Heat-bath dynamics of sequences of 4 letters with forbidden neighbours

Each site of an infinite chain holds one of a, b, c, d. There may be no string bb, bd, cb, cc, da, dc or dd. All allowed configurations have equal weight. At rate 1 each site is redrawn given all the others. Bound the generator's gap Δ in equilibrium.

All bounds are rounded outwards (lower ones down, upper ones up). The percentage width comes from the printed bounds, as does the percentage after “at least”, which is rounded down.

Minus the generator is H = Σhᵢ, with projectors hᵢ = 1 − (conditional average over site i). In each context, with a dot for that site, the odds of a:b:c:d are
1:1:1:0 in a·a
1:0:0:1 in a·b c·b
1:1:0:0 in a·c
1:0:1:0 in a·d b·a b·d
Elsewhere its value is forced.
The moves connect all fillings of 3 or more sites, so only constants are invariant.

H² is H plus anticommutators, and only nearby ones can be negative. They obey {hᵢ,hⱼ} ≥ −c(hᵢ + hⱼ), with c the largest canonical correlation below 1 between the two sites, given the rest. The leading cases, one for each nonzero value:
context | joint weights | c²
a··a | [[1,1,1,0], [1,0,1,0], [1,0,0,0], [0,1,0,0]] | 36x² − 25x + 3 = 0, x = (25 + √193)/72
a··b | [[1,0,0,1], [1,0,0,0], [1,0,0,1], [0,0,0,0]] | 1/6
a··c | [[1,1,0,0], [1,0,0,0], [1,0,0,0], [0,1,0,0]] | 7/12
b··a | [[1,1,1,0], [0,0,0,0], [1,0,0,0], [0,0,0,0]] | 1/3
b··c | [[1,1,0,0], [0,0,0,0], [1,0,0,0], [0,0,0,0]] | 1²/(2·1·2·1) = 1/4
So c ≤ 0.764: H² ≥ (1 − 2c)H has coefficient −0.528 and fails.

The transfer matrix on a, b, c, d is [[1,1,1,1], [1,0,1,0], [1,0,0,1], [0,1,0,0]]. From (x² + x + 1)(x² − 2x − 1) = 0 its top eigenvalue is 1 + √2, with left vector (1, 0.7071, 0.7071, 0.7071) and right (1, 0.6306, 0.5224, 0.2612). Unrounded, these give P(aa) = 0.20711, P(ab) = 0.13060, P(ac) = 0.10819, P(ad) = 0.05410, P(ba) = 0.14645, P(bc) = 0.07650, P(ca) = 0.14645, P(cd) = 0.03825, P(db) = 0.09235.

Upper bounds. A test function Σₓe^(ikx)uₓ gives Δ ≤ f/S, its Dirichlet form over its variance, per site. Below, [w] is 1 where the string w occurs and 0 elsewhere. For u = [b] − [d] at k = 2π/3, f sums probability × rate × |change|² over one direction of each move that contributes: (d→a) 0.0923 × 1/2 × 1; a(b→a)a 0.0858 × 1/3 × 1; a(b→a)c 0.0448 × 1/2 × 1; a(c→b)a 0.0858 × 1/3 × 1. S is the Fourier sum of the covariances at all distances, and both come from unrounded values. The best few distinct bounds from each length of string, with k the best multiple of π/2 or π/3 for each u:
u | mean | covariance at distance 0, 1, … | k | S | f | Δ ≤
[b] | 0.223 | 0.173, −0.0497, −0.0115 | 2π/3 | 0.2687 | 0.07960 | 0.297
[b] − [c] | 0.0383 | 0.406, −0.0780, −0.0397 | 2π/3 | 0.598 | 0.243 | 0.407
[b] − [d] | 0.131 | 0.298, −0.109, −0.0105 | 2π/3 | 0.4792 | 0.1258 | 0.263
[c] − [d] | 0.0923 | 0.269, −0.0468, −0.0244 | 2π/3 | 0.3831 | 0.1528 | 0.399
[ba] | 0.146 | 0.125, −0.0214, 0.00368 | π | 0.1768 | 0.09544 | 0.540
[db] | 0.0923 | 0.0838, −0.00853, −0.00853 | 2π/3 | 0.112 | 0.0462 | 0.413
Optimizing u on 2, 3, 4, 5 sites (5, 13, 31, 75 parameters, 0.08 s) gives Δ ≤ 0.173, 0.1595, 0.1580, 0.1578 at k = 11π/16.

Lower bounds. Let εₘ be the least nonzero level of m consecutive terms with the worst fixed boundary. Terms more than 1 apart commute, so their products are ≥ 0, and ‖h‖ ≤ 1. Squaring the block and adding its translates, as Knabe did, then gives Δ ≥ (mεₘ − 1)/(m − 1). Gosset and Mozgunov's weights j(m + 1 − j) on the terms give (28/27)(ε₆ − 3/28) at m = 6. A semidefinite program also finds a γ for which H² − γH splits into positive m-term pieces and positive distant products, so Δ ≥ γ.
m | largest matrix | εₘ ≥ | that boundary | Knabe | Gosset–Mozgunov | unknowns in the program | γ | seconds
2 | 7 | 0.2362 | a…c | none | none | 9 | fails (≈ −0.14) | 0.03
3 | 17 | 0.1835 | c…c | none | none | 82 | 0.100 | 0.1
4 | 41 | 0.1757 | b…c | none | none | 564 | 0.145 | 0.4
5 | 99 | 0.1757 | d…c | none | 0.0359 | 3505 | 0.1539 | 9.8
6 | 239 | 0.1679 | c…c | 0.00148 | 0.0630 | – | not run | 0.1

So 0.1539 ≤ Δ ≤ 0.1578, a width of 2.5% of the upper bound. The level ε₆ exceeds Δ by at least 6.4%.